Onsager's lower bound for Re¹⁹⁺

The rhenium ion Re¹⁹⁺ has 56 electrons and a fixed nucleus, with H = Σᵢ(−½∇ᵢ² − 75/rᵢ) + W (continuum, nonrelativistic, atomic units), where W sums 1/rᵢⱼ over 1540 pairs. Bound its lowest energy E by replacing W with a one-electron potential.

Bounds are rounded outwards (lower ones down, upper ones up). Gaps and percentages come from the printed numbers.

The Hartree–Fock determinant [Kr] 4d¹⁰ 4f¹⁰ ⁵I gives E ≤ −15649. Its repulsion, 4980, is a spherical Hartree energy of 5274 less X = 294 for exchange and self-interaction. Dropping W leaves hydrogenic shells with 2, 8, 18 and 28 electrons, so E ≥ −75²(2/2 + 8/8 + 18/18 + 28/32) ≥ −21797.

Smear each electron into a unit cloud ∝ exp(−|x − xᵢ|²/s²). By Newton's theorem two clouds repel by at most 1/rᵢⱼ, and the 56 clouds minus any screening charge σ have positive Coulomb energy, a square that we drop. If σ is a sum of Gaussians with charges q and radii a,

W ≥ Σᵢu(rᵢ) − D,  u(r) = Σq erf(r/√(a² + s²))/r − 1/(√(2π)s),  D = ΣΣqq′/√(π(a² + a′²)).

The electrons are now independent, so E is at least the sum of the 56 lowest levels of −½∇² − 75/r + u, less D. One Gaussian, with q = 46.3, a = 0.19 and s = 0.057, makes u = 46.3 erf(r/√0.039349)/r − 1/(0.057√(2π)) and D = 46.3²/(0.19√(2π)) ≤ 4501.10. Sturm counts bound the levels from below, per electron: 1s² −2557.31, 2s² −462.31, 2p⁶ −458.06, 3s² −120.85, 3p⁶ −114.74, 3d¹⁰ −100.97, 4s² −52.58, 4p⁶ −49.61, 4d¹⁰ −43.43, 4f¹⁰ −33.99, so E ≥ −11904.46 − 4501.10 ≥ −16406.

Mean radii run from 0.020 to 0.49, so let each electron take, at each r, the allowed s that makes u largest. Each row refits the parameters (the first four rows start from the later ones), and its gap is measured from −15649.

Gaussians in σ | total charge | allowed widths | E ≥ | gap | gap/X | seconds
1 | 46.3 | 0.057 | −16406 | 757 | 2.57 | 0.5
4 | 55.8 | 0.047 | −16174 | 525 | 1.79 | 0.5
4 | 56 | 0.029, 0.089 | −16011 | 362 | 1.23 | 0.7
4 | 56.22 | 0.023, 0.052, 0.12 | −15967 | 318 | 1.08 | 0.7
1 | 45.9 | all | −16260 | 611 | 2.08 | 0.3
2 | 54.1 | all | −15958 | 309 | 1.05 | 0.4
3 | 55.3 | all | −15931 | 282 | 0.959 | 1
4 | 55.6 | all | −15929 | 280 | 0.952 | 2

Of the first row's gap, more Gaussians alone remove 31%, free widths alone 19%, and both 63%.

With the single width 0.047, (q, a) = (1, 0.046), (6, 0.067), (15.8, 0.14), (33, 0.4) gives D ≤ 4945.65 and, per electron, the lower bounds 1s² −2511.73, 2s² −438.73, 2p⁶ −429.16, 3s² −117.50, 3p⁶ −110.75, 3d¹⁰ −95.49, 4s² −42.22, 4p⁶ −39.17, 4d¹⁰ −33.01, 4f¹⁰ −24.79, so E ≥ −11227.74 − 4945.65 ≥ −16174.

The last row's (q, a) = (1.7, 0.02), (6.2, 0.056), (16.3, 0.15), (31.4, 0.4) gives D ≤ 5186.48 (the unrounded sum of self-energies near 57.6, 274, 707, 983 and cross terms near 200, 207, 150, 712, 544, 1352). At a few radii, with one term for each Gaussian and the smeared electron's self-energy last, adding the terms as rounded:

r | best s | u(r) | screened charge 75 − ru
0.01 | 0.014 | 74 + 120 + 122 + 89 − 28 = 377 | 71.2
0.02 | 0.016 | 62 + 116 + 121 + 88 − 25 = 362 | 67.8
0.05 | 0.025 | 33.1 + 93.1 + 116.7 + 87.9 − 16.0 = 314.8 | 59.3
0.1 | 0.039 | 17.0 + 59.6 + 104.1 + 86.4 − 10.2 = 256.9 | 49.3
0.2 | 0.066 | 8.5 + 31.0 + 74.6 + 80.8 − 6.0 = 188.9 | 37.2
0.5 | 0.15 | 3.40 + 12.40 + 32.57 + 56.65 − 2.66 = 102.36 | 23.8
1 | 0.37 | 1.70 + 6.20 + 16.29 + 31.10 − 1.08 = 54.21 | 20.8

Its lowest levels, beside those of the bare nucleus:

subshell | electrons | −75²/2n² | level ≥ | running sum
1s | 2 | −2813 | −2451.37 | −4902.74
2s | 2 | −703 | −423.77 | −5750.28
2p | 6 | −703 | −408.63 | −8202.06
3s | 2 | −313 | −112.65 | −8427.36
3p | 6 | −313 | −105.39 | −9059.70
3d | 10 | −313 | −91.56 | −9975.30
4s | 2 | −176 | −37.39 | −10050.08
4p | 6 | −176 | −34.22 | −10255.40
4d | 10 | −176 | −28.32 | −10538.60
4f | 10 | −176 | −20.37 | −10742.30

So E ≥ −10742.30 − 5186.48 ≥ −15929, and the gap of 280 is 1.8% of the upper bound's size and 5.6% of the repulsion. Deleting each Gaussian in turn, without refitting, costs 57, 350, 951 and 1110.

Evaluating each step in the determinant splits the gap (uncertified):

source | first row | last row
smearing | 324 | 122
square: clouds about their spherical mean | 205 | 154
square: that mean minus σ | 194 | 1
the rest: orbital relaxation, mesh and rounding | 34 | 3

The hole energy, u minus the potential of σ, stands in for exchange. Per electron:

orbital | ⟨r⟩ | s there | exchange | hole energy | ratio
1s | 0.020 | 0.016 | −26.2 | −39.7 | 1.5
2s | 0.085 | 0.035 | −10.8 | −18.7 | 1.7
2p | 0.072 | 0.031 | −10.7 | −20.8 | 1.9
3s | 0.22 | 0.071 | −5.34 | −9.76 | 1.8
3p | 0.21 | 0.068 | −5.20 | −10.2 | 2.0
3d | 0.18 | 0.060 | −5.03 | −10.7 | 2.1
4s | 0.47 | 0.14 | −2.73 | −4.99 | 1.8
4p | 0.48 | 0.14 | −2.58 | −5.00 | 1.9
4d | 0.48 | 0.14 | −2.29 | −4.89 | 2.1
4f | 0.49 | 0.15 | −1.99 | −4.60 | 2.3

Summed over the determinant's electrons, hole energies overshoot exchange by 27, 76, 96 and 71 in shells n = 1, 2, 3 and 4. The gap is 15 times the 4f orbital's binding energy, 19.1, far too coarse for ionization energies.